Weighted cluster bounds for the extended Hubbard model of poly(m-phenylene)

An infinite chain of C6H4 units is modelled by one π orbital on each of the sites A, B, C, D, E, F (carbon). Each cell's bonds, with the far end's cell offset in brackets, are of four types:
  α: A–B, B–C, with t = 2.4
  β: A–F, C–D, with t = 2.4
  γ: D–E, E–F, with t = 2.4
  δ: C–A(1), with t = 2.2
Coordination numbers are 3 for A and C, and 2 for B, D, E and F.

  H = Σ_bonds [−t T_ij + V q_i q_j] + Σ_sites (U/2) q_i²,

with T_ij = Σ_σ (c†_iσ c_jσ + h.c.) and q_i = n_i − 1. Here V = 1 and U = 5. Energies are in eV. There is n = 1 electron per site, and e is the ground-state energy per site. How well do clusters of 2 to 8 sites bound e from below?

Bounds are rounded outwards (lower ones down, upper ones up), and levels are rounded down unless marked “about”. Unless stated otherwise, gaps and percentages come from the printed numbers.

Single bonds. Sharing each site's terms equally among its bonds writes H as a sum of two-site operators h.
  α, 2 per cell (1 = A, 2 = B): h = −2.4 T_12 + q_1 q_2 + (5/6) q_1² + 1.25 q_2². With N = 0 to 4 electrons the lowest levels are 37/12, −1.3674, −4.2888, −1.3674 and 37/12.
  β, 2 per cell (1 = A, 2 = F): the same h as α.
  γ, 2 per cell (1 = D, 2 = E): h = −2.4 T_12 + q_1 q_2 + 1.25(q_1² + q_2²). The levels are 3.5, −1.15, 0.75 − 0.15√1049 ≥ −4.1083, −1.15 and 3.5.
  δ, 1 per cell (1 = C, 2 = A): h = −2.2 T_12 + q_1 q_2 + (5/6)(q_1² + q_2²). The levels are 8/3, −41/30, −4.0793, −41/30 and 8/3.
The minima add, so e ≥ [2 × (−4.2888) + 2 × (−4.2888) + 2 × (−4.1083) − 4.0793]/6 ≥ −4.9086.

Upper bounds come from trial states. Uncorrelated sites, filled at random so as to minimize just the on-site terms, have energy 0. A Hartree–Fock state with no appreciable local spins and about equal densities on equivalent sites gives e ≤ −2.2952. Matrix-product states of bond dimension 16, 40 and 100 give e ≤ −2.3584, −2.4059 and −2.4088. A gap is the distance from a lower bound to −2.4088, relative to the energy 2.4088 gained over the uncorrelated sites.

Anderson's clusters. Averaging a ground state over the lattice's symmetries keeps its energy and gives equivalent terms equal means. The equivalent sites are A ~ C and D ~ F. So if a cluster operator h has the same total coefficient, for each type of term, as one cell of H, then 6e = ⟨h⟩, which is at least the lowest level λ of h over all sectors of particle number and Sᶻ. Particle–hole symmetry makes a chemical potential unnecessary. A cluster's means refer to the lowest state of h, or to a mixture if there are several. Several clusters (I, II, …) may share h, and then their λ add. In equal sharing, each of them counts once for every symmetric copy that it has per cell. The table gives the lower bound on e when each total is shared equally, and when the shares are optimized. Sites are named by position, so B1 is site B of cell 1.
row | sites | shape | bonds | largest sector | equal weights | optimized | gap | seconds
(a) | A0 B0 F0; D0 E0 F0; C0 D0 A1 | path; path; path | 1α 1β; 2γ; 1β 1δ | 9 | −3.3484 | −3.2387 | 34% | 0.2
(b) | A0 E0 F0; B0 C0 A1; D0 E0 F0 | path; path; path | 1β 1γ; 1α 1δ; 2γ | 9 | −3.5325 | −3.2398 | 34% | 0.3
(c) | B0 C0 D0 A1; A0 D0 E0 F0; A0 B0 C0 D0 | star; path; path | 1α 1β 1δ; 1β 2γ; 2α 1β | 36 | −3.0691 | −2.6818 | 11% | 0.8
(d) | B0 C0 D0 E0 A1; A0 B0 D0 E0 F0; A0 B0 C0 D0 E0 | tree; path; path | 1α 1β 1γ 1δ; 1α 1β 2γ; 2α 1β 1γ | 100 | −2.9382 | −2.6156 | 8.6% | 1
(e) | B0 C0 D0 E0 A1; A0 C0 D0 E0 F0; A0 B0 C0 D0 A1 | tree; path; tree | 1α 1β 1γ 1δ; 2β 2γ; 2α 1β 1δ | 100 | −2.9715 | −2.5833 | 7.2% | 1
(f) | B0 C0 D0 E0 F0 A1; A0 B0 C0 D0 E0 F0 | tree; 6-ring | 1α 1β 2γ 1δ; 2α 2β 2γ | 400 | −2.7135 | −2.5139 | 4.4% | 1
(g) | A0 B0 C0 D0 E0 F0 A1 | 6-ring, one dangling site | 2α 2β 2γ 1δ | 1225 | −2.5965 | −2.4670 | 2.4% | 2
(h) | C0 A1 B1 C1 D1 E1 F1 A2 | 6-ring, two dangling sites | 2α 2β 2γ 2δ | 4900 | −2.5583 | −2.4208 | 0.50% | 12
Optimized, (f) with 6 sites beats every equal-weight row.

Number the sites as listed, from 1. Row (a) has bonds α 12, β 13 in I, γ 12 23 in II and β 12, δ 13 in III. Its optimized weights round to
  h on I = −4.8 T_12 − 3.3 T_13 + 2.72 q_1² + 2.5 q_2² − 0.26 q_3² + 2 q_1 q_2 − 0.55 q_1 q_3.
  h on II = −4.8(T_12 + T_23)/2 + 4.1(q_1² + q_3²)/2 + 2.5 q_2² + 2(q_1 q_2 + q_2 q_3)/2.
  h on III = −1.5 T_12 − 2.2 T_13 + 3.07 q_1² − 0.79 q_3² + 1.16 q_2² + 2.55 q_1 q_2 + q_1 q_3.
With 0, 1, 2, … electrons the lowest levels are about 6.41, −3.26, −9.947, −9.947, −9.947, −3.26, 6.41 on I; 8.60, 1.35, −3.70, −4.855, −3.70, 1.35, 8.60 on II; 6.99, −0.82, −4.628, −4.630, −4.628, −0.82, 6.99 on III. The proved minima give e ≥ [−9.9471 − 4.8550 − 4.6305]/6 ≥ −3.2388. A separate certificate, not shown, has less rounded coefficients, and its own minima over all particle numbers give −3.2387.

Row (f) has bonds α 12, β 23, γ 34 45, δ 26 in I and α 12 23, β 16 34, γ 45 56 in II. Its optimized weights round to
  h on I = −3.54 T_12 − 4.48 T_23 − 2.87 T_34 − 1.93 T_45 − 2.2 T_26 + 4.67 q_2² − 0.04 q_6² + 0.81 q_1² + 5.02 q_3² − 0.21 q_5² + 2.5 q_4² + 0.91 q_1 q_2 + 2.03 q_2 q_3 + 2.41 q_3 q_4 − 0.52 q_4 q_5 + q_2 q_6.
  h on II = −1.26(T_12 + T_23)/2 − 0.32(T_16 + T_34)/2 + 0.37(q_1² + q_3²)/2 + 1.69 q_2² + 0.19(q_4² + q_6²)/2 + 1.09(q_1 q_2 + q_2 q_3)/2 − 0.03(q_1 q_6 + q_3 q_4)/2 + 0.11(q_4 q_5 + q_5 q_6)/2.
The levels are about 18.58, 3.98, −6.48, −10.58, −13.51, −13.650, −13.648, −13.650, −13.51, −10.58, −6.48, 3.98, 18.58 on I; 3.42, 0.31, −0.85, −1.12, −1.34, −1.437, −1.434, −1.437, −1.34, −1.12, −0.85, 0.31, 3.42 on II. The proved minima give e ≥ [−13.6503 − 1.4368]/6 ≥ −2.5146. A separate certificate with less rounded coefficients gives −2.5139.

Row (g) has bonds α 12 23, β 16 34, γ 45 56, δ 37. In its certificate, h is the sum over rows of the coefficient times the average of the operators.
operators | equal share | mean at equal shares (uncertified) | optimized coefficient, rounded
T_ij on α bonds, total −4.8:
  T_12 | 1/2 | 1.35 | −0.8
  T_23 | 1/2 | 1.08 | −4
T_ij on β bonds, total −4.8:
  T_16 | 1/2 | 1.25 | −0.46
  T_34 | 1/2 | 1.08 | −4.34
T_ij on γ bonds, total −4.8:
  T_45 | 1/2 | 1.33 | −2.81
  T_56 | 1/2 | 1.23 | −1.99
q_i² on A and C, total 5:
  q_1² | 1/3 | 0.42 | 0.3
  q_3² | 1/3 | 0.44 | 4.77
  q_7² | 1/3 | 0.22 | −0.07
q_i² on D and F, total 5:
  q_4² | 1/2 | 0.38 | 3.99
  q_6² | 1/2 | 0.38 | 1.01
q_i q_j on α bonds, total 2:
  q_1 q_2 | 1/2 | −0.20 | 0.9
  q_2 q_3 | 1/2 | −0.14 | 1.1
q_i q_j on β bonds, total 2:
  q_1 q_6 | 1/2 | −0.18 | 0.27
  q_3 q_4 | 1/2 | −0.14 | 1.73
q_i q_j on γ bonds, total 2:
  q_4 q_5 | 1/2 | −0.19 | 1.7
  q_5 q_6 | 1/2 | −0.17 | 0.3
The terms that leave no choice add −2.2 T_37 + 2.5 q_2² + 2.5 q_5² + q_3 q_7.
The levels are about 22.00, 8.02, −2.48, −7.93, −12.03, −13.74, −14.800, −14.802, −14.800, −13.74, −12.03, −7.93, −2.48, 8.02, 22.00. The proved minimum gives e ≥ −14.8021/6 ≥ −2.4671. A separate certificate with less rounded coefficients gives −2.4670. Equal weights let ⟨T_12⟩ exceed ⟨T_23⟩ by 0.27, and the optimum brings both to about 1.28.

Reweighting (g) gains 0.1295, or 69% of its gap at equal weights. By the unrounded bounds of separate runs, reweighting only q_i² gives 39% of that gain, only T_ij gives 27% and only q_i q_j gives 6%. Reweighting all but q_i² gives 29%, all but T_ij gives 61% and all but q_i q_j gives 98%.

The gap 0.0582 of (g) splits among the terms of H by the difference of their uncertified means:
term | coefficient per site | mean in the bound | in the best trial state | part of the gap
T_ij on α bonds | −0.8 | 1.2774 | 1.2302 | 0.0378
T_ij on β bonds | −0.8 | 1.1300 | 1.2084 | −0.0627
T_ij on γ bonds | −0.8 | 1.2798 | 1.2876 | −0.0062
T_ij on δ bonds | −11/30 | 0.8432 | 0.6325 | 0.0773
q_i² on D and F | 5/6 | 0.3755 | 0.3864 | 0.0091
q_i q_j on α bonds | 1/3 | −0.1763 | −0.1653 | 0.0037
q_i q_j on β bonds | 1/3 | −0.1453 | −0.1611 | −0.0053
q_i q_j on γ bonds | 1/3 | −0.1747 | −0.1777 | −0.0010
q_i q_j on δ bonds | 1/6 | −0.0964 | −0.0622 | 0.0057
Three smaller terms, not listed, make up −0.0002.

Result: −2.4208 ≤ e ≤ −2.4088 eV, a gap of 0.50%. The lower bound comes from row (h), by a separate certificate that is not shown. The best mean-field energy found, −2.2952, is too high by 0.1136 to 0.1256.